# A lower bound from sets of anticommuting Pauli strings: 6 electrons in 4 orbitals of diaminocarbene

Diaminocarbene (CH₄N₂, SMILES N[C]N, with its heavy atoms numbered from the left). Bond lengths in Å: N1–C, C–N3 1.33. We keep 6 electrons in 4 atom-centred combinations of RHF/cc-pVDZ orbitals, and freeze the other 18. They are 1 = p(N1), 2 = p(C), 3 = p(N3), 4 = sp(C). Only the Coulomb integrals (pp|qq) and the larger exchange integrals (pq|pq) are kept, and the mean field of the others is included in h. Off-diagonal elements of h that are smaller than 20 millihartree are dropped.

H = Σ h_pq E_pq + ½ Σ (pq|rs) (E_pq E_rs − δ_qr E_ps), where E_pq = a†_p↑ a_q↑ + a†_p↓ a_q↓. It is defined by these rounded integrals, in units of 5 millihartree, with h_pq = h_qp and (pq|rs) = (qp|rs) = (rs|pq). Any others are zero.
h11 = −421, h22 = −454, h33 = −421, h44 = −464, h12 = −30, h23 = −30
(11|11) = 136, (11|22) = 68, (11|33) = 45, (11|44) = 60, (22|22) = 127, (22|33) = 68, (22|44) = 109, (33|33) = 136, (33|44) = 60, (44|44) = 126
(24|24) = 14

Proved bounds are rounded outwards, and the gaps between them come from the printed numbers. Means, estimates and other approximate numbers below are rounded one at a time, so a list of them can miss its exact total in the last digit, and one that shows as zero may just be small. The bounds and gains that are used to compare choices come from unrounded coefficients, so a proof with rounded ones can differ from them. Choices that are combined are tuned again together, so their gains do not simply add.

The aim is to bound the lowest energy E with three up and three down electrons from below, mainly by using which terms of H anticommute.

## Pauli strings

Give each spin orbital a qubit, and write a string as its 4 up qubits, a dot and its 4 down qubits. The Jordan–Wigner mapping turns an occupation into (1 − Z)/2, and a hop a†_p a_q + a†_q a_p into (XZ…ZX + YZ…ZY)/2, running from p to q. With fixed numbers of up and down electrons, exchanging X and Y in a half that has an even number of each, as all of ours do, leaves a string's mean unchanged, and so does exchanging the two halves, in a ground state that is even or odd under reversing all spins. So we may add up the coefficients of such equivalent strings, and later use whichever of them is convenient. Then E is the mean, in that ground state, of
−1225.75 + 180 ZIII·IIII + 152.5 IZII·IIII + 180 IIZI·IIII + 179 IIIZ·IIII + 34 ZZII·IIII + 22.5 ZIZI·IIII + 30 ZIIZ·IIII + 34 ZIII·ZIII + 34 ZIII·IZII + 22.5 ZIII·IIZI + 30 ZIII·IIIZ + 34 IZZI·IIII + 47.5 IZIZ·IIII + 31.75 IZII·IZII + 34 IZII·IIZI + 54.5 IZII·IIIZ + 30 IIZZ·IIII + 34 IIZI·IIZI + 30 IIZI·IIIZ + 31.5 IIIZ·IIIZ − 60 XXII·IIII − 60 IXXI·IIII + 14 IXZX·IXZX

Each string P has P² = 1, so 1 ± P = (1 ± P)²/2 is a square. Bounding every string by itself gives E ≥ −1225.75 − 1359.75 = −2585.5.

## A trial state

H is small enough to diagonalize numerically, so we use the ground state and its energy to choose a short trial state, allowing up to nine configurations and 36 determinants in all. For an upper bound, mix these configurations, where |2↑↓2⟩ means a†_1↑ a†_1↓ a†_2↑ a†_3↓ a†_4↑ a†_4↓ acting on the vacuum, and so on:
φ1 = |2022⟩
φ2 = |2↑↓2⟩ − |2↓↑2⟩ + |↑↓22⟩ − |↓↑22⟩
φ3 = |↑2↓2⟩ − |↓2↑2⟩
φ4 = |2202⟩ + |0222⟩
φ5 = |2220⟩
The determinant |2022⟩ has the energy −2·421 − 2·421 − 2·464 + 136 + 136 + 126 + 4·45 + 4·60 + 4·60 = −1554. By the Slater–Condon rules, the lower triangle of ⟨φi|H + 1554|φj⟩ is
φ1: 0
φ2: −120, 116
φ3: 0, 120, 188
φ4: 0, −120, 0, 370
φ5: 14, 0, 0, 0, 85
Take ψ = 50 φ1 + 23 φ2 − 9 φ3 + 6 φ4 − 5 φ5. Then ⟨ψ|H + 1554|ψ⟩ = −273763 and ⟨ψ|ψ⟩ = 4875, so E ≤ −1554 − 273763/4875 ≤ −1610.15.

## Using the numbers of electrons

A term c P wastes |c| + c ⟨P⟩, which we work out, like the later slacks and sums of squares, from unrounded means. In ψ, the strings with only Z waste about 916.4, and the others waste 59.0. But the numbers of electrons are fixed, so
M↑ = 2 + ZIII·IIII + IZII·IIII + IIZI·IIII + IIIZ·IIII
is zero. So we can add ½ (M B + B M) for any B, which is the product M B without the pairs of strings that anticommute. Each string in B adds its coefficient to all its products with a single Z, so it can reduce several of them at once. We can also subtract a product (1 ± P)(1 ± P′) of commuting strings, which is a square, and wastes little if one factor nearly vanishes in ψ. We let B have a constant, each single Z and each hop with a nonzero (pq|rr), and allow every product in which P and P′ are single Z, or are ZZ that share a Z. We expect good multiples to cancel the strings whose signs are wrong for ψ, and to leave large ones with the right sign, as the next step will need those. To find the multiples, we don't use ψ, but look ahead, and tune them for a high bound together with sets of anticommuting strings of any size, with a small penalty on the products. We keep those multiples throughout, though others may suit single strings or pairs better. With multiples that were tuned numerically, together with anticommuting sets, adding
M↑ (−82.5 − 13.25 ZIII·IIII − 20.75 IZII·IIII − 13.25 IIZI·IIII − 16.75 IIIZ·IIII − 9.75 IIII·ZIII − 27.25 IIII·IZII − 9.75 IIII·IIZI − 23.25 IIII·IIIZ)
and subtracting
24.25(1 + ZIII·IIII)(1 + IIII·ZIII) + 3(1 + ZIII·IIII)(1 + IIII·IIZI) + 24.25(1 + IIZI·IIII)(1 + IIII·IIZI) + 8.25(1 + IIIZ·IIII)(1 + IIII·IIIZ) + 3(1 − ZIII·IZII)(1 − ZIII·IIIZ) + 4(1 + IZIZ·IIII)(1 + IZII·IZII) + 3(1 + IZIZ·IIII)(1 − IZII·IIZI)
leaves the constant −1524.5 and these strings.

| string | coefficient | mean in ψ |
| --- | --- | --- |
| IZII·IIII | −26 | 0.46 |
| ZIZI·IIII | −4 | 0.47 |
| IZII·IZII | 0.5 | 0.13 |
| XXII·IIII | −60 | 0.61 |
| IXXI·IIII | −60 | 0.61 |
| IXZX·IXZX | 14 | −0.10 |

The products waste about 3.1. Now the strings with only Z waste about 16.7 and the others 59.0, and bounding each by itself gives E ≥ −1524.5 − 164.5 = −1689.

## Pairs of anticommuting strings

Two strings anticommute when the number of places at which they have different letters, neither of them I, is odd. If all the strings in A = Σ c P anticommute with each other, their cross terms cancel and A² = Σ c². So for any r ≥ √(Σ c²), r + A ≥ (r + A)²/2r ≥ 0, and the whole set costs r in place of Σ |c|. We take r to be that root, rounded up. A small term x that joins a large term z then adds only about x²/2z. So we expect a string whose mean is small to do best with a partner that is large and already has the right sign. A large string can be divided among several sets, and it is best divided in proportion to the sizes of its partners.

Searching numerically through the ten inequivalent pairs for the best bound, and then dropping any that add little, gives these.

| set | r | slack in ψ |
| --- | --- | --- |
| −26 IZII·IIII − 23.6 XXII·IIII | 35.12 | 8.69 |
| −4 ZIZI·IIII − 4.4 IYYI·IIII | 5.95 | 1.37 |
| −36.4 XXII·IIII − 40.2 IYYI·IIII | 54.24 | 7.26 |
| −15.4 IYYI·IIII + 14 IYZY·IXZX | 20.82 | 9.94 |

That leaves, outside any set,
0.5 IZII·IZII
whose sizes add up to 0.5, with a slack of about 0.57 in ψ.
Hence E ≥ −1524.5 − 35.12 − 5.95 − 54.24 − 20.82 − 0.5 = −1641.13.

## Larger sets

The same square shows that the means of anticommuting strings obey the uncertainty relation Σ ⟨P⟩² ≤ 1. The bound above, with its best shares, would be reached if each string had the mean −c/r of its set, or ±1 outside any set. A larger set can help only if those means break the relation. Repeat the numerical search, with sets of any size. Its result includes two larger sets. The table has those, and for comparison one random set, cut to its three largest strings. The last column is what each would add alone to the pairs' bound (computed, not proved).

| source | strings | means that reach the bound | their sum of squares | the same sum in ψ | gain |
| --- | --- | --- | --- | --- | --- |
| the search | IZII·IIII, XXII·IIII, IYYI·IIII, IYZY·IXZX | 0.74, 0.67, 0.74, −0.67 | 2.00 | 0.97 | 23.2 |
| the search | ZIZI·IIII, XXII·IIII, IYYI·IIII | 0.67, 0.67, 0.74 | 1.45 | 0.97 | 2.5 |
| random | IZII·IZII, XXII·IIII, IYYI·IIII | −1.00, 0.67, 0.74 | 2.00 | 0.77 | 0.5 |

In full, that search gives these sets.

| set | r | slack in ψ |
| --- | --- | --- |
| −4 ZIZI·IIII − 7.2 XXII·IIII − 7.2 IYYI·IIII | 10.94 | 0.23 |
| −26 IZII·IIII − 52.8 XXII·IIII − 52.8 IYYI·IIII + 14 IYZY·IXZX | 80.3 | 2.14 |

That leaves, outside any set,
0.5 IZII·IZII
whose sizes add up to 0.5, with a slack of about 0.57 in ψ.
Hence E ≥ −1524.5 − 10.94 − 80.3 − 0.5 = −1616.24.

## Result

So −1616.24 ≤ E ≤ −1610.15 is proved for this Hamiltonian. The window is 6.09 wide (about 30 millihartree). Diagonalizing in floating point gives E ≈ −1610.17, which isn't part of the proof.

# The same method for one C–H σ bond and one empty orbital of vinyllithium with its C3–H6 bond stretched to 2.10 Å

Vinyllithium (C₂H₃Li, SMILES [Li]C=C, with its heavy atoms numbered from the left), with its C3–H6 bond stretched from 1.09 to 2.10 Å. We keep 2 electrons in 3 localized RHF/6-31G* orbitals, and freeze the other 16. Filled in the mean field: 1 = σ(C3–H6). Empty: 2 = p(Li), 3 = σ*(C3–H6). Only the repulsion integrals that round to at least 20 millihartree in size are kept, and the mean field of the others is included in h.

H = Σ h_pq E_pq + ½ Σ (pq|rs) (E_pq E_rs − δ_qr E_ps), where E_pq = a†_p↑ a_q↑ + a†_p↓ a_q↓. It is defined by these rounded integrals, in units of 10 millihartree, with h_pq = h_qp and (pq|rs) = (qp|rs) = (rs|pq). Any others are zero.
h11 = −77, h22 = −17, h33 = −48, h12 = 2, h13 = 3, h23 = −2
(11|11) = 45, (11|22) = 13, (11|33) = 43, (22|22) = 21, (22|33) = 15, (33|33) = 49
(13|13) = 14
(11|12) = −2, (11|13) = −3, (22|13) = 2, (33|13) = 4

The aim is to bound the lowest energy E with one up and one down electron from below, mainly by using which terms of H anticommute.

## Pauli strings

Give each spin orbital a qubit, and write a string as its 3 up qubits, a dot and its 3 down qubits. With fixed numbers of up and down electrons, exchanging X and Y in a half that has an even number of each, as all of ours do, leaves a string's mean unchanged, and so does exchanging the two halves, in a ground state that is even or odd under reversing all spins. So we may add up the coefficients of such equivalent strings, and later use whichever of them is convenient. Then E is the mean, in that ground state, of
−49.25 + 5.5 ZII·III − 21.5 IZI·III − 27.5 IIZ·III + 6.5 ZZI·III + 14.5 ZIZ·III + 11.25 ZII·ZII + 6.5 ZII·IZI + 21.5 ZII·IIZ + 7.5 IZZ·III + 5.25 IZI·IZI + 7.5 IZI·IIZ + 12.25 IIZ·IIZ + 2 XXI·III + 2 XXI·ZII − 2 XIX·III + 11 XZX·III + 3 XZX·ZII − 2 XZX·IZI − 4 XZX·IIZ − 4 IXX·III + 14 XZX·XZX

Bounding every string by itself gives E ≥ −49.25 − 191.25 = −240.5.

## A trial state

H is small enough to diagonalize numerically, so we use the ground state and its energy to choose a short trial state, allowing up to nine configurations and 36 determinants in all. For an upper bound, mix these configurations, where |200⟩ means a†_1↑ a†_1↓ acting on the vacuum, and so on:
φ1 = |200⟩
φ2 = |002⟩
The determinant |200⟩ has the energy −2·77 + 45 = −109. By the Slater–Condon rules, the lower triangle of ⟨φi|H + 109|φj⟩ is
φ1: 0
φ2: 14, 62
Take ψ = 10 φ1 − 2 φ2. Then ⟨ψ|H + 109|ψ⟩ = −312 and ⟨ψ|ψ⟩ = 104, so E ≤ −109 − 312/104 ≤ −112.00.

## Using the numbers of electrons

A term c P wastes |c| + c ⟨P⟩, which we work out, like the later slacks and sums of squares, from unrounded means. In ψ, the strings with only Z waste about 89.9, because they can't all take their best signs at once, and the others waste 38.6. But the numbers of electrons are fixed, so
M↑ = −1 + ZII·III + IZI·III + IIZ·III
is zero. So we can add ½ (M B + B M) for any B, which is the product M B without the pairs of strings that anticommute. With multiples that were tuned numerically, together with anticommuting sets, adding
M↑ (−3.5 + 4 ZII·III − 3.75 IZI·III − 3.75 IIZ·III − 6 III·ZII − 0.5 III·IZI − 12.25 III·IIZ + 9 XZX·III + 2 III·XZX)
and subtracting
2(1 + ZII·III)(1 + III·ZII) + 4.75(1 − IZI·III)(1 − III·IZI) + 3.25(1 + ZIZ·III)(1 + ZII·ZII)
leaves the constant −59.25 and these strings.

| string | coefficient | mean in ψ |
| --- | --- | --- |
| IZI·III | −11.25 | 1.00 |
| IIZ·III | −15 | 0.92 |
| ZZI·III | 6.75 | −0.92 |
| ZIZ·III | 11.5 | −1.00 |
| IZI·IIZ | −5.25 | 0.92 |
| XXI·III | 2 | 0.00 |
| XXI·ZII | 2 | 0.00 |
| XIX·III | 7 | 0.00 |
| XZX·ZII | 5 | 0.00 |
| XZX·IIZ | −2 | 0.00 |
| IXX·III | −4 | 0.00 |
| XZX·XZX | 14 | −0.38 |

The products waste about 0.3. Now the strings with only Z waste about 2.1 and the others 30.6, and bounding each by itself gives E ≥ −59.25 − 85.75 = −145.

## Pairs of anticommuting strings

Searching numerically through the 42 inequivalent pairs for the best bound, and then dropping any that add little, gives these.

| set | r | slack in ψ |
| --- | --- | --- |
| 5.7 ZIZ·III + 2 XXI·III | 6.05 | 0.35 |
| 5.8 ZIZ·III + 2 XXI·ZII | 6.14 | 0.34 |
| −5.4 IIZ·III + 5.1 XIX·III | 7.43 | 2.45 |
| 6.75 ZZI·III + 5 XZX·ZII | 8.41 | 2.18 |
| −11.25 IZI·III − 4 IYY·III | 11.94 | 0.69 |
| 1.9 YIY·III − 2 IIZ·XZX | 2.76 | 2.76 |
| −9.6 IIZ·III + 9 XZX·XZX | 13.16 | 0.84 |
| −5.25 IZI·IIZ + 5 XZX·XZX | 7.25 | 0.48 |

Hence E ≥ −59.25 − 6.05 − 6.14 − 7.43 − 8.41 − 11.94 − 2.76 − 13.16 − 7.25 = −122.39.

## Larger sets

Repeat the numerical search, with sets of any size. Its result includes four larger sets. The table has the three with the largest r, and for comparison four random sets, cut to their three largest strings. The last column is what each would add alone to the pairs' bound (computed, not proved).

| source | strings | means that reach the bound | their sum of squares | the same sum in ψ | gain |
| --- | --- | --- | --- | --- | --- |
| the search | IIZ·III, XZX·ZII, IXX·III, XZX·XZX | 0.73, −0.60, 0.34, −0.69 | 1.47 | 1.00 | 1.4 |
| the search | ZIZ·III, XXI·III, IYY·III | −0.94, −0.33, 0.34 | 1.11 | 1.00 | 0.2 |
| the search | ZZI·III, XIX·III, IYY·III | −0.80, −0.69, 0.34 | 1.23 | 0.85 | 0.1 |
| random | IIZ·III, XZX·ZII, YZY·XZX | 0.73, −0.60, −0.69 | 1.35 | 1.00 | 1.0 |
| random | ZZI·III, XZX·ZII, YZY·XZX | −0.80, −0.60, −0.69 | 1.47 | 1.00 | 1.8 |
| random | IZI·IIZ, XXI·ZII, III·XIX | 0.73, −0.33, −0.69 | 1.11 | 0.85 | 0.3 |
| random | XXI·ZII, XZX·IIZ, YZY·XZX | −0.33, 0.73, −0.69 | 1.11 | 0.15 | 0.1 |

In full, that search gives these sets.

| set | r | slack in ψ |
| --- | --- | --- |
| 11.5 ZIZ·III + 2 XXI·III − IYY·III | 11.72 | 0.22 |
| 6.75 ZZI·III + 7 XIX·III − 0.8 IYY·III | 9.76 | 3.53 |
| −15 IIZ·III + 5 XZX·ZII − 1.6 IXX·III + 10.2 XZX·XZX | 18.89 | 1.12 |
| −5.25 IZI·IIZ + 2 XXI·ZII − 0.6 IYY·III − 2 IIZ·XZX + 3.8 YZY·XZX | 7.1 | 0.79 |

That leaves, outside any set,
−11.25 IZI·III
whose sizes add up to 11.25, with a slack of about 0.00 in ψ.
Hence E ≥ −59.25 − 11.72 − 9.76 − 18.89 − 7.1 − 11.25 = −117.97.

## Result

So −117.97 ≤ E ≤ −112.00 is proved for this Hamiltonian. The window is 5.97 wide (about 60 millihartree). Diagonalizing in floating point gives E ≈ −112.13, which isn't part of the proof.

# The same method for the π electrons of formyl chloride

Formyl chloride (CHClO, SMILES O=CCl). Bond lengths in Å: O–C 1.18. We keep 4 electrons in 3 localized RHF/6-31G orbitals, and freeze the other 28. Filled in the mean field: 1 = π(O–C), 2 = p(Cl). Empty: 3 = π*(O–C). Only the repulsion integrals that round to at least 20 millihartree in size are kept, and the mean field of the others is included in h.

H = Σ h_pq E_pq + ½ Σ (pq|rs) (E_pq E_rs − δ_qr E_ps), where E_pq = a†_p↑ a_q↑ + a†_p↓ a_q↓. It is defined by these rounded integrals, in units of 10 millihartree, with h_pq = h_qp and (pq|rs) = (qp|rs) = (rs|pq). Any others are zero.
h11 = −163, h22 = −147, h33 = −126, h12 = −5, h13 = −2, h23 = 3
(11|11) = 58, (11|22) = 23, (11|33) = 53, (22|22) = 51, (22|33) = 27, (33|33) = 55
(13|13) = 17, (23|23) = 2
(11|13) = 9, (11|23) = −5, (22|13) = −4, (22|23) = 5, (33|23) = −5
(12|13) = −3

The aim is to bound the lowest energy E with two up and two down electrons from below, mainly by using which terms of H anticommute.

## Pauli strings

Give each spin orbital a qubit, and write a string as its 3 up qubits, a dot and its 3 down qubits. With fixed numbers of up and down electrons, exchanging X and Y in a half that has an even number of each, as all of ours do, leaves a string's mean unchanged, and so does exchanging the two halves, in a ground state that is even or odd under reversing all spins. So we may add up the coefficients of such equivalent strings, and later use whichever of them is convenient. Then E is the mean, in that ground state, of
−301.5 + 66.5 ZII·III + 72.5 IZI·III + 28 IIZ·III + 11.5 ZZI·III + 18 ZIZ·III + 14.5 ZII·ZII + 11.5 ZII·IZI + 26.5 ZII·IIZ + 12.5 IZZ·III + 12.75 IZI·IZI + 13.5 IZI·IIZ + 13.75 IIZ·IIZ − 10 XXI·III + 4 XIX·III − 3 XZX·III − 9 XZX·ZII + 4 XZX·IZI − IXX·III + 2 ZXX·III + 5 IXX·ZII − 5 IXX·IZI + 5 IXX·IIZ − 6 XXI·XZX + 17 XZX·XZX + 2 IXX·IXX

Bounding every string by itself gives E ≥ −301.5 − 374.5 = −676.

## A trial state

H is small enough to diagonalize numerically, so we use the ground state and its energy to choose a short trial state, allowing up to nine configurations and 36 determinants in all. For an upper bound, mix these configurations, where |220⟩ means a†_1↑ a†_1↓ a†_2↑ a†_2↓ acting on the vacuum, and so on:
φ1 = |220⟩
φ2 = |022⟩
The determinant |220⟩ has the energy −2·163 − 2·147 + 58 + 51 + 4·23 = −419. By the Slater–Condon rules, the lower triangle of ⟨φi|H + 419|φj⟩ is
φ1: 0
φ2: 17, 83
Take ψ = 10 φ1 − 2 φ2. Then ⟨ψ|H + 419|ψ⟩ = −348 and ⟨ψ|ψ⟩ = 104, so E ≤ −419 − 348/104 ≤ −422.34.

## Using the numbers of electrons

A term c P wastes |c| + c ⟨P⟩, which we work out, like the later slacks and sums of squares, from unrounded means. In ψ, the strings with only Z waste about 187.2, and the others waste 66.5. But the numbers of electrons are fixed, so
M↑ = 1 + ZII·III + IZI·III + IIZ·III
is zero. So we can add ½ (M B + B M) for any B, which is the product M B without the pairs of strings that anticommute. With multiples that were tuned numerically, together with anticommuting sets, adding
M↑ (−30.25 − 2.75 ZII·III − 8.75 IZI·III − 0.5 IIZ·III − 14.5 III·ZII − 12.75 III·IZI − 0.75 III·IIZ + III·IXX)
and subtracting
1.75(1 − IIZ·III)(1 − III·IIZ) + 11.25(1 + ZIZ·III)(1 + ZII·IIZ)
leaves the constant −356.75 and these strings.

| string | coefficient | mean in ψ |
| --- | --- | --- |
| ZII·III | 19 | −0.92 |
| IZI·III | 20.75 | −1.00 |
| ZIZ·III | 3.5 | −1.00 |
| ZII·IZI | −15.75 | 0.92 |
| IZZ·III | 3.25 | −0.92 |
| XXI·III | −10 | 0.00 |
| XIX·III | 4 | 0.00 |
| XZX·III | −3 | 0.00 |
| XZX·ZII | −9 | 0.00 |
| XZX·IZI | 4 | 0.00 |
| ZXX·III | 2 | 0.00 |
| IXX·ZII | 6 | 0.00 |
| IXX·IZI | −4 | 0.00 |
| IXX·IIZ | 6 | 0.00 |
| XXI·XZX | −6 | 0.00 |
| XZX·XZX | 17 | −0.38 |
| IXX·IXX | 2 | 0.00 |

The products waste about 0.3. Now the strings with only Z waste about 2.9 and the others 66.5, and bounding each by itself gives E ≥ −356.75 − 135.25 = −492.

## Pairs of anticommuting strings

Searching numerically through the 97 inequivalent pairs for the best bound, and then dropping any that add little, gives these.

| set | r | slack in ψ |
| --- | --- | --- |
| 4.3 ZII·III − 3.8 XXI·III | 5.74 | 1.77 |
| −3.5 XXI·III + 4 YIY·III | 5.32 | 5.32 |
| −2.7 XXI·III − 3 XZX·III | 4.04 | 4.04 |
| 10.2 ZII·III − 9 XZX·ZII | 13.61 | 4.19 |
| 4.5 ZII·III + 4 XZX·IZI | 6.03 | 1.88 |
| 2 ZIZ·III + 2 ZXX·III | 2.83 | 0.83 |
| 6.1 IZI·III + 6 IYY·ZII | 8.56 | 2.46 |
| 4 IZI·III − 4 IYY·IZI | 5.66 | 1.66 |
| 6.05 IZI·III + 6 IYY·IIZ | 8.53 | 2.48 |
| 4.6 IZI·III − 4.5 XXI·XZX | 6.44 | 1.84 |
| 1.5 ZIZ·III − 1.5 XXI·XZX | 2.13 | 0.63 |
| 3.25 IZZ·III + 2.9 XZX·XZX | 4.36 | 0.24 |
| −15.75 ZII·IZI + 14.1 XZX·YZY | 21.14 | 1.18 |

That leaves, outside any set,
2 IXX·IXX
whose sizes add up to 2, with a slack of about 2.00 in ψ.
Hence E ≥ −356.75 − 5.74 − 5.32 − 4.04 − 13.61 − 6.03 − 2.83 − 8.56 − 5.66 − 8.53 − 6.44 − 2.13 − 4.36 − 21.14 − 2 = −453.14.

## Larger sets

Repeat the numerical search, with sets of any size. Its result includes ten larger sets. The table has the three with the largest r, and for comparison four random sets, cut to their three largest strings. The last column is what each would add alone to the pairs' bound (computed, not proved).

| source | strings | means that reach the bound | their sum of squares | the same sum in ψ | gain |
| --- | --- | --- | --- | --- | --- |
| the search | ZII·IZI, XZX·ZII, III·XXI, ZII·IYY, YYI·XZX, YZY·XZX | 0.75, 0.66, 0.66, −0.70, 0.70, −0.67 | 2.87 | 1.00 | 10.6 |
| the search | ZII·III, XXI·III, XZX·ZII, XZX·XXI, XZX·XZX | −0.75, 0.66, 0.66, 0.70, −0.67 | 2.38 | 1.00 | 8.5 |
| the search | IZI·III, IXX·IIZ, XXI·XZX, IXX·IXX | −0.71, −0.70, 0.70, −1.00 | 2.49 | 1.00 | 4.1 |
| random | ZII·IZI, XXI·III, ZII·IXX | 0.75, 0.66, −0.70 | 1.49 | 0.85 | 1.3 |
| random | XIX·III, IYY·IZI, IYY·IXX | −0.75, 0.70, −1.00 | 2.06 | 0.00 | 1.6 |
| random | XZX·ZII, IXX·IZI, YZY·XXI | 0.66, 0.70, 0.70 | 1.43 | 0.00 | 0.7 |
| random | IYY·ZII, ZII·XZX, IIZ·IXX | −0.70, 0.66, −0.70 | 1.43 | 0.00 | 0.7 |

In full, that search gives these sets.

| set | r | slack in ψ |
| --- | --- | --- |
| 5.2 ZII·III − 1.7 XXI·III + 4 YIY·III | 6.78 | 1.98 |
| 3.6 ZII·III − 3 XZX·III − 0.4 XXI·XZX | 4.71 | 1.39 |
| 4 IZI·III + 2 ZXX·III − 0.3 XXI·XZX | 4.49 | 0.49 |
| 1.6 ZII·III + 1.3 XZX·IZI − 0.2 XXI·XZX − 0.2 XZX·YYI | 2.09 | 0.61 |
| 3.25 IZZ·III + 2.7 XZX·IZI − 0.3 XXI·XZX − 0.3 XZX·YYI | 4.25 | 1.25 |
| 8.6 ZII·III − 2.8 XXI·III − 3 XZX·ZII − 0.9 XZX·XXI + 5.7 XZX·XZX | 11.15 | 1.02 |
| −15.75 ZII·IZI − 6 XZX·ZII − 5.5 III·XXI + 6 ZII·IYY − 1.6 YYI·XZX + 11.3 YZY·XZX | 21.93 | 3.05 |
| 8.65 IZI·III + 4.3 IXX·IIZ − 0.8 XXI·XZX + 0.9 IXX·IXX | 9.74 | 1.09 |
| 3.5 ZIZ·III + 1.7 IXX·IIZ − 0.3 XXI·XZX + 0.3 IXX·IXX | 3.92 | 0.42 |
| 8.1 IZI·III − 4 IXX·IZI − 0.7 YYI·XZX + 0.8 IXX·IYY | 9.1 | 1.00 |

Hence E ≥ −356.75 − 6.78 − 4.71 − 4.49 − 2.09 − 4.25 − 11.15 − 21.93 − 9.74 − 3.92 − 9.1 = −434.91.

## Result

So −434.91 ≤ E ≤ −422.34 is proved for this Hamiltonian. The window is 12.57 wide (about 126 millihartree). Diagonalizing in floating point gives E ≈ −422.45, which isn't part of the proof.

# The same method for one N–F σ bond and one lone pair of nitryl fluoride

Nitryl fluoride (FNO₂, SMILES F[N+](=O)[O-], with its heavy atoms numbered from the left). Bond lengths in Å: F–N 1.54. We keep 4 electrons in 3 localized RHF/6-31G orbitals, and freeze the other 28. Filled in the mean field: 1 = σ(F–N), 2 = p(O4). Empty: 3 = σ*(F–N). Only the repulsion integrals that round to at least 20 millihartree in size are kept, and the mean field of the others is included in h.

H = Σ h_pq E_pq + ½ Σ (pq|rs) (E_pq E_rs − δ_qr E_ps), where E_pq = a†_p↑ a_q↑ + a†_p↓ a_q↓. It is defined by these rounded integrals, in units of 10 millihartree, with h_pq = h_qp and (pq|rs) = (qp|rs) = (rs|pq). Any others are zero.
h11 = −230, h22 = −205, h33 = −162, h12 = −13, h13 = 5
(11|11) = 73, (11|22) = 33, (11|33) = 62, (22|22) = 73, (22|33) = 40, (33|33) = 61
(12|12) = 2, (13|13) = 20, (23|23) = 6
(11|13) = 7, (11|23) = −9, (22|13) = −6, (22|23) = 12, (33|13) = −2, (33|23) = −6
(12|13) = −5

The aim is to bound the lowest energy E with two up and two down electrons from below, mainly by using which terms of H anticommute.

## Pauli strings

Give each spin orbital a qubit, and write a string as its 3 up qubits, a dot and its 3 down qubits. With fixed numbers of up and down electrons, exchanging X and Y in a half that has an even number of each, as all of ours do, leaves a string's mean unchanged, and so does exchanging the two halves, in a ground state that is even or odd under reversing all spins. So we may add up the coefficients of such equivalent strings, and later use whichever of them is convenient. Then E is the mean, in that ground state, of
−424.25 + 109.5 ZII·III + 99.5 IZI·III + 42.5 IIZ·III + 15.5 ZZI·III + 21 ZIZ·III + 18.25 ZII·ZII + 16.5 ZII·IZI + 31 ZII·IIZ + 17 IZZ·III + 18.25 IZI·IZI + 20 IZI·IIZ + 15.25 IIZ·IIZ − 26 XXI·III + 6 XIX·III + 3 XZX·III − 7 XZX·ZII + 6 XZX·IZI + 2 XZX·IIZ − 7 IXX·III + 4 ZXX·III + 9 IXX·ZII − 12 IXX·IZI + 6 IXX·IIZ + 2 XXI·XXI − 10 XXI·XZX + 20 XZX·XZX + 6 IXX·IXX

Bounding every string by itself gives E ≥ −424.25 − 550.25 = −974.5.

## A trial state

H is small enough to diagonalize numerically, so we use the ground state and its energy to choose a short trial state, allowing up to nine configurations and 36 determinants in all. For an upper bound, mix these configurations, where |220⟩ means a†_1↑ a†_1↓ a†_2↑ a†_2↓ acting on the vacuum, and so on:
φ1 = |220⟩
φ2 = |022⟩
φ3 = |202⟩
The determinant |220⟩ has the energy −2·230 − 2·205 + 73 + 73 + 4·33 − 2·2 = −596. By the Slater–Condon rules, the lower triangle of ⟨φi|H + 596|φj⟩ is
φ1: 0
φ2: 20, 144
φ3: 6, 2, 154
Take ψ = 50 φ1 − 7 φ2 − 2 φ3. Then ⟨ψ|H + 596|ψ⟩ = −7472 and ⟨ψ|ψ⟩ = 2553, so E ≤ −596 − 7472/2553 ≤ −598.92.

## Using the numbers of electrons

A term c P wastes |c| + c ⟨P⟩, which we work out, like the later slacks and sums of squares, from unrounded means. In ψ, the strings with only Z waste about 255.5, and the others waste 120.1. But the numbers of electrons are fixed, so
M↑ = 1 + ZII·III + IZI·III + IIZ·III
is zero. So we can add ½ (M B + B M) for any B, which is the product M B without the pairs of strings that anticommute. With multiples that were tuned numerically, together with anticommuting sets, adding
M↑ (−34 − 13.5 ZII·III − 2 IZI·III − 0.75 IIZ·III − 18.25 III·ZII − 5.25 III·IZI − 12.75 III·IIZ − XZX·III − 2.75 IXX·III − 2 III·XZX + 9.75 III·IXX)
and subtracting
13(1 + IZI·III)(1 + III·IZI) + 2.5(1 − IIZ·III)(1 − III·IIZ)
leaves the constant −490 and these strings.

| string | coefficient | mean in ψ |
| --- | --- | --- |
| ZII·III | 43.75 | −0.96 |
| IZI·III | 32.25 | −1.00 |
| ZIZ·III | 6.75 | −1.00 |
| ZII·IZI | −7 | 0.96 |
| IZZ·III | 14.25 | −0.96 |
| IZI·IIZ | 2 | −0.96 |
| XXI·III | −26 | 0.00 |
| XIX·III | 5 | 0.00 |
| XZX·ZII | −9 | 0.00 |
| XZX·IZI | 4 | 0.00 |
| ZXX·III | 1.25 | 0.00 |
| IXX·ZII | 18.75 | 0.00 |
| IXX·IZI | −2.25 | 0.00 |
| IXX·IIZ | 15.75 | 0.00 |
| XXI·XXI | 2 | 0.01 |
| XXI·XZX | −10 | 0.00 |
| XZX·XZX | 20 | −0.27 |
| IXX·IXX | 6 | −0.08 |

The products waste about 0.3. Now the strings with only Z waste about 2.7 and the others 114.1, and bounding each by itself gives E ≥ −490 − 226 = −716.

## Pairs of anticommuting strings

Searching numerically through the 110 inequivalent pairs for the best bound, and then dropping any that add little, gives these.

| set | r | slack in ψ |
| --- | --- | --- |
| 26.45 ZII·III − 22.6 XXI·III | 34.8 | 9.37 |
| 5.6 ZII·III − 4.7 XZX·ZII | 7.32 | 1.93 |
| −3.4 XXI·III + 4 XZX·IZI | 5.25 | 5.25 |
| 18.85 IZI·III + 18.75 IYY·ZII | 26.59 | 7.80 |
| 9.7 IZI·III + 9.75 IYY·IIZ | 13.76 | 4.09 |
| 4.75 ZIZ·III + 4.8 IYY·IIZ | 6.76 | 2.02 |
| 5 YIY·III − 4.3 ZII·XZX | 6.6 | 6.60 |
| −1.2 ZII·IZI + 1.2 IIZ·IXX | 1.7 | 0.55 |
| 2 ZIZ·III + 2 XXI·XXI | 2.83 | 0.86 |
| 11.7 ZII·III − 10 XZX·XXI | 15.4 | 4.15 |
| 14.25 IZZ·III + 14.2 XZX·XZX | 20.12 | 2.52 |
| −5.8 ZII·IZI + 5.8 XZX·YZY | 8.21 | 1.06 |
| 3.7 IZI·III + 3.7 IYY·IXX | 5.24 | 1.26 |
| −2.25 IYY·IZI + 2.3 IYY·IXX | 3.22 | 3.04 |

That leaves, outside any set,
2 IZI·IIZ + 1.25 ZXX·III
whose sizes add up to 3.25, with a slack of about 1.33 in ψ.
Hence E ≥ −490 − 34.8 − 7.32 − 5.25 − 26.59 − 13.76 − 6.76 − 6.6 − 1.7 − 2.83 − 15.4 − 20.12 − 8.21 − 5.24 − 3.22 − 3.25 = −651.05.

## Larger sets

Repeat the numerical search, with sets of any size. Its result includes seven larger sets. The table has the three with the largest r, and for comparison four random sets, cut to their three largest strings. The last column is what each would add alone to the pairs' bound (computed, not proved).

| source | strings | means that reach the bound | their sum of squares | the same sum in ψ | gain |
| --- | --- | --- | --- | --- | --- |
| the search | ZII·III, XXI·III, XZX·ZII, XZX·XXI, XZX·XZX | −0.76, 0.65, 0.65, 0.65, −0.71 | 2.34 | 1.00 | 15.1 |
| the search | IZI·III, XXI·III, IYY·IIZ, IYY·IXX | −0.71, 0.65, −0.71, −0.71 | 1.92 | 1.00 | 6.5 |
| the search | IZZ·III, XIX·III, YYI·XXI, YYI·XZX | −0.71, −0.76, −0.71, 0.65 | 2.00 | 0.92 | 3.1 |
| random | IZZ·III, XXI·III, XZX·XZX | −0.71, 0.65, −0.71 | 1.42 | 1.00 | 4.0 |
| random | IZZ·III, YYI·XZX, YZY·YZY | −0.71, 0.65, −0.71 | 1.42 | 1.00 | 3.8 |
| random | IZI·IIZ, IZI·IXX, YZY·XZX | −1.00, 0.71, −0.71 | 2.00 | 1.00 | 1.5 |
| random | XZX·IZI, IZI·IXX, XZX·YYI | −0.76, 0.71, 0.65 | 1.50 | 0.00 | 1.1 |

In full, that search gives these sets.

| set | r | slack in ψ |
| --- | --- | --- |
| 7.6 IZI·III − 2.2 XXI·III + 5.2 IYY·ZII | 9.47 | 1.89 |
| 6.75 ZIZ·III − 1.9 XXI·III + 4.6 IYY·ZII | 8.39 | 1.66 |
| 2 IZI·IIZ − 1.4 XXI·III − 2.25 IYY·IZI + 4 IZI·XZX + 3.4 ZII·IXX | 6.22 | 4.30 |
| 14.25 IZZ·III + 5 XIX·III + 2 YYI·XXI − 2.1 YYI·XZX | 15.38 | 1.70 |
| 43.75 ZII·III − 11.2 XXI·III − 7.5 XZX·ZII − 6.6 XZX·XXI + 16.6 XZX·XZX | 49.15 | 2.53 |
| −7 ZII·IZI − 1.5 XZX·ZII − 2.3 III·XXI + 5.55 ZII·IYY − 1.3 YYI·XZX + 3.4 YZY·XZX | 10.03 | 2.39 |
| 24.65 IZI·III − 7 XXI·III + 15.75 IYY·IIZ + 6 IYY·IXX | 30.68 | 5.64 |

That leaves, outside any set,
1.25 ZXX·III
whose sizes add up to 1.25, with a slack of about 1.25 in ψ.
Hence E ≥ −490 − 9.47 − 8.39 − 6.22 − 15.38 − 49.15 − 10.03 − 30.68 − 1.25 = −620.57.

## Result

So −620.57 ≤ E ≤ −598.92 is proved for this Hamiltonian. The window is 21.65 wide (about 217 millihartree). Diagonalizing in floating point gives E ≈ −599.11, which isn't part of the proof.